Moment hierarchy for the spin-1/2 Heisenberg model on the square lattice with third-neighbour bonds, J = (1, 0.8)

Spins 1/2 sit on the infinite square lattice with third-neighbour bonds. Its 2D cell has one site (A), and A(1,0) is A shifted by (1,0) cells. Each cell's four bonds form two symmetry classes:
class 1, J₁ = 1: A–A(1,0), A–A(0,1) (first neighbours, making a connected net)
class 2, J₂ = 0.8: A–A(2,0), A–A(0,2) (third neighbours, making separate nets)
H = Σ J Sᵢ·Sⱼ counts each bond once, with ħ = 1. Bound the ground-state energy per site, e.

Bounds and proved ranges are rounded outwards (lower ends down, upper ends up). Gaps and percentages come from the printed numbers.

Let c₁, c₂ be the means of ⟨S·S⟩ over each class. Then e = 2c₁ + 1.6 c₂. Squares give a first bound. Their four-spin terms cancel by S×S = iS, and an unbonded pair is given its extreme S·S.
Let S be A's spin, and L₁ the sum over A(1,0), A(−1,0), A(0,1), A(0,−1) and L₂ the sum over A(2,0), A(−2,0), A(0,2), A(0,−2). For U = −3.8 S − 0.5 L₁ − 0.4 L₂ + iS×(L₁ + 0.8 L₂) and V = 1.9 + S·(L₁ + 0.8 L₂),
  0 ≤ U†·U + V² = 14.44 + 13.2 S·L₁ + 10.88 S·L₂ + L₁² + 1.6 L₁·L₂ + 0.64 L₂².
On average S·L₁ = 4c₁, S·L₂ = 4c₂, L₁² ≤ 5 + 4c₂, L₁·L₂ ≤ 3 + 4c₁ and L₂² ≤ 6, so 59.2 c₁ + 47.52 c₂ ≥ −28.08.
Multiplying by 0.03378 gives e ≥ −0.94855 + R, with the remainder R = 0.00023 c₁ − 0.00523 c₂ (rounded away from zero). Since c₁ ≥ −3/4 and c₂ ≤ 1/4, R ≥ −0.00148. So e ≥ −0.9501.

Any state bounds e from above. These repeat a unit along the given cell vectors, perhaps with commuting or disjoint gates on top, so that interval arithmetic can evaluate them on the infinite lattice.
optimized unit | repeated by | e ≤
seven unentangled spins | (3,−4) (1,1) | −0.4716
seven spins with 28 commuting gates exp(−iθSᶻSᶻ), one a bond, in local axes | (3,−4) (1,1) | −0.5894
one 16-site cluster | (4,0) (0,4) | −0.5599
one 14-site cluster joined by three 4-site and one 2-site gate | (3,4) (2,−2) | −0.5750

The matrix ⟨P†Q⟩ over any list of operators is positive semidefinite in every state. A ground state averaged over symmetries keeps its energy, so entries can be equated under translations and 8 point operations, and many vanish or coincide by spin symmetries and time reversal. Optimizing over the remaining entries, or moments, is a semidefinite program, whose dual certificate is verified in interval arithmetic. The list is centred on A, with 1 included, and reach is the sum of an operator's sites' distances from the centre, in bonds. For example, with A, A(1,0), A(2,0) as sites 0 to 2, the matrix's real part, summed over components, includes
P \ Q | S₀ | S₁ | S₂ | iS₀×S₁ | iS₀×S₂
S₀ | 3/4 | c₁ | c₂ | −c₁ | −c₂
S₁ | c₁ | 3/4 | c₁ | c₁ | 0
S₂ | c₂ | c₁ | 3/4 | 0 | c₂
iS₀×S₁ | −c₁ | c₁ | 0 | 3/8 − (1/2)c₁ | (1/2)c₁
iS₀×S₂ | −c₂ | 0 | c₂ | (1/2)c₁ | 3/8 − (1/2)c₂

rung | operators added (how many) | moments | e ≥ | relative gap to −0.5894 | uncertified c₁, c₂ | seconds
1 | Sᵢ to reach 1 (9) | 7 | −1.4344 | 143% | −0.23, −0.60 | <0.1
2 | Sᵢ to reach 3 (73) | 45 | −1.4344 | 143% | −0.23, −0.60 | <0.1
3 | Sᵢ·Sⱼ on bonds to reach 4 (86) | 162 | −0.9969 | 69% | −0.17, −0.41 | 0.2
4 | Sᵢ×Sⱼ on bonds to reach 3 (58) | 315 | −0.7271 | 23% | −0.17, −0.24 | 0.5
5 | rank-2 SᵢSⱼ on bonds to reach 4 (86) | 376 | −0.7271 | 23% | −0.17, −0.24 | 0.7
6 | products of spins two steps apart to reach 2 (138) | 1025 | −0.7101 | 20% | −0.16, −0.24 | 3
7 | three-spin products to reach 2 (112) | 1222 | −0.7032 | 19% | −0.15, −0.25 | 4
8 | Sᵢ·Sⱼ on bonds to reach 6 (222); Sᵢ×Sⱼ on bonds to reach 4 (86); rank-2 SᵢSⱼ on bonds to reach 6 (222); products of spins two steps apart to reach 3 (306); three-spin products to reach 3 (304) | 3934 | −0.6909 | 17% | −0.14, −0.25 | 49
Rank 2 is the symmetric traceless part of the tensor product, and pairs two steps apart get all three products. Three-spin products live on connected triples, as Sᵢ(Sⱼ·Sₖ) and Sᵢ·(Sⱼ×Sₖ). The levels of a four-arm star require 4c₂ ≥ −1.5, but rungs 1, 2 and 3 have −2.40, −2.40 and −1.64. Rung 4 has −0.96.

Starting from rung 7's −0.7032, each group of operators is either dropped or extended by one shell, and the extensions' gains were used to choose rung 8:
operators | e ≥ if dropped | next reach (how many) | moments | e ≥ if extended
Sᵢ | −0.7228 | 4 (129) | 1781 | −0.7010
Sᵢ·Sⱼ on bonds | −0.7042 | 5 (178) | 1564 | −0.7025
Sᵢ×Sⱼ on bonds | −0.7188 | 4 (86) | 1222 | −0.7029
rank-2 SᵢSⱼ on bonds | −0.7032 | 5 (178) | 2242 | −0.7032
products of spins two steps apart | −0.7175 | 3 (306) | 1845 | −0.6999
three-spin products | −0.7101 | 3 (304) | 1791 | −0.6965
Dropping Sᵢ costs most, 0.0196 or 17% of that rung's gap. Of the extensions that were run, that of three-spin products gains most, 0.0067 or 5.9% of that rung's gap. Adding Sᵢ·Sⱼ on bonds gained 0.4375 at first, but only 0.001 of that is lost by dropping them now.

Rung 8 raises the −0.9501 worked out above to −0.6909, with a separate certificate that isn't printed. So −0.6909 ≤ e ≤ −0.5894, which is 0.1178 to 0.2193 below the unentangled state's −0.4716. Diagonalizing 18 sites with periods (3,3) (3,−3) gives an uncertified −0.6599. Minimizing and maximizing a mean under rung 7 and e ≤ −0.5894 bounds it too.
symmetry-averaged mean | rung 8, uncertified | best trial state | proved range
c₁ | −0.144 | −0.078 | −0.303 to −0.013
c₂ | −0.252 | −0.271 | −0.352 to 0.010
S·S on A–A(1,1) (2 steps) | 0.037 | not run | −0.060 to 0.145
S·S on A–A(2,1) (2 steps) | 0.065 | not run | −0.056 to 0.122
S·S on A–A(3,1) (3 steps) | −0.070 | not run | −0.220 to 0.127
S·S on A–A(3,2) (3 steps) | −0.149 | not run | −0.294 to 0.184
S·S on A–A(3,3) (4 steps) | 0.182 | not run | not run

At other values of the spin S, rung 7 and a state with commuting gates, its repeating unit and angles chosen afresh for each row, give these bounds, beside the rung's uncertified means, all divided by S²:
S | e/S² ≥ | e/S² ≤ | relative gap | c₁ | c₂ | S·S on A–A(1,1)
1 | −2.3519 | −2.1203 | 11% | −0.46 | −0.90 | 0.13
3/2 | −2.1988 | −2.0418 | 7.7% | −0.41 | −0.87 | 0.12
2 | −2.1239 | −2.0028 | 6.0% | −0.38 | −0.85 | 0.11
5/2 | −2.0796 | −1.9794 | 5.1% | −0.36 | −0.84 | 0.11
3 | −2.0504 | −1.9639 | 4.4% | −0.35 | −0.84 | 0.11